Hydrogen in a hard sphere with an electric field and a magnetic field

In atomic units and without spin, H = ½(p + A)² − 1/r + 0.1z, with A = 0.1(−y, x, 0), in the continuum ball r < 6, with ψ = 0 at its wall. Enclose E, the lowest level with L_z = 0. Levels are counted within that sector.

Bounds are rounded outwards (lower ones and floors down, upper ones up). Gaps come from the printed numbers.

Split off U = 0.1z + 0.005(x² + y²), which is at least −0.6 in the ball. The rest, including 0.1L_z, separates, and local energies bound its first levels:
level | orbital | at least | with U = −0.6
1 | 1s | −0.4993 | −1.0993
2 | 2p | −0.0556 | −0.6556
3 | 2s | 0.0127 | −0.5873
4 | 3d | 0.1803 | −0.4197
5 | 4f | 0.4215 | −0.1785

Try f = (6 − r)Y(0, 0), where Y(ℓ, m) are normalized spherical harmonics with Condon–Shortley signs.
  zY(0, 0) = r[(√3/3)Y(1, 0)], and ⟨r⟩ = 3.
  (x² + y²)Y(0, 0) = r²[(2/3)Y(0, 0) − (2√5/15)Y(2, 0)], and ⟨r²⟩ = 72/7.
With ⟨½p²⟩ = 5/36 and ⟨1/r⟩ = 5/12, E ≤ 5/36 − 5/12 + 6/175 ≤ −0.2434, and the variance is 0.1291. Temple's bound E ≥ ⟨H⟩ − variance/(ρ − ⟨H⟩) needs a floor ρ under level 2 but above ⟨H⟩, and −0.6556 is too low.

To raise it, replace U by sU − 0.6(1 − s), so that every level rises with s. A floor ρ for one level then stays valid at larger s. There, each negative root of (H − ρ)v = μ(H − ρ)²v in a basis gives a floor ρ + 1/μ for one of the levels below (Lehmann). With 105 polynomials, and each s chosen beforehand from their Ritz values:
s | floor used | new floors, from level 1 | seconds, given the matrices
0.35 | −0.1785 for level 5 | −0.8885, −0.4794, −0.3386, −0.2074 | 0.006
0.5 | −0.2074 for level 4 | −0.7997, −0.4161, −0.2305 | 0.007
0.95 | −0.2305 for level 3 | −0.5400, −0.2420 | 0.006
With ρ = −0.2420 as the floor for level 2, the single function f gives E ≥ −0.24349 − 0.1291/0.00149 ≥ −87. Four orthogonal functions, each normalized, do better:
function | row of H | row of H² | coefficient
(6 − r)Y(0, 0) | −0.2435, 0.2432, 0.1852, 0 | 0.1884, −0.0876, −0.0159, 0.0619 | 5
(6 − r)(r − 3)Y(0, 0) | 0.2432, 0.0400, 0.1225, 0.1581 | −0.0876, 0.3651, 0.0900, 0.1732 | −1
r(6 − r)Y(1, 0) | 0.1852, 0.1225, 0.0300, 0.1861 | −0.0159, 0.0900, 0.1398, 0.2298 | −3
r(6 − r)(r − 15/4)Y(1, 0) | 0, 0.1581, 0.1861, 0.5618 | 0.0619, 0.1732, 0.2298, 0.9189 | 1
That mixture has ⟨H⟩ ≈ −13.9015/36 ≈ −0.3862, ⟨H²⟩ ≈ 8.039/36 ≈ 0.2233 and variance 0.0741, so −0.91 ≤ E ≤ −0.38.

Lehmann's lower bound is Temple's for the best mixture. Here it and Ritz's upper bound use polynomials in r, x, y and z that vanish at the wall, and Δ ≈ 0.288 is the distance to level 2.
degree | functions | Lehmann from −0.2420 | Ritz | gap/Δ | seconds, given the matrices
1 | 1 | −87 | 0 | 300 | 0.004
2 | 3 | −1.02 | −0.40 | 2.2 | 0.005
3 | 6 | −0.76 | −0.48 | 0.97 | 0.003
4 | 10 | −0.600 | −0.507 | 0.32 | 0.003
5 | 15 | −0.525 | −0.511 | 0.049 | 0.003
7 | 28 | −0.511867 | −0.511797 | 2.4e-4 | 0.004
9 | 45 | −0.51179918 | −0.51179898 | 6.9e-7 | 0.005
The first floor, −0.6556, is below E itself.

The best function has ⟨z⟩ ≈ −0.497 (f has 0) and ⟨x² + y²⟩ ≈ 2.03 (f has 6.86), and its largest weights are 0.9443 on Y(0, 0), 0.0514 on Y(1, 0), 0.0040 on Y(2, 0), 2.7e-4 on Y(3, 0) and 1.5e-5 on Y(4, 0) (uncertified).

Scaling the applied fields:
factor | steps in s | level 2's floor before | after | lower | upper
0.1 | 1 | −0.1156 | −0.0600 | −0.499385 | −0.499384
0.3 | 2 | −0.2356 | −0.0861 | −0.500251 | −0.500250
0.7 | 3 | −0.4756 | −0.1608 | −0.504912 | −0.504911
1 | 3 | −0.6556 | −0.2420 | −0.511800 | −0.511798
1.3 | 4 | −0.8356 | −0.2880 | −0.523327 | −0.523326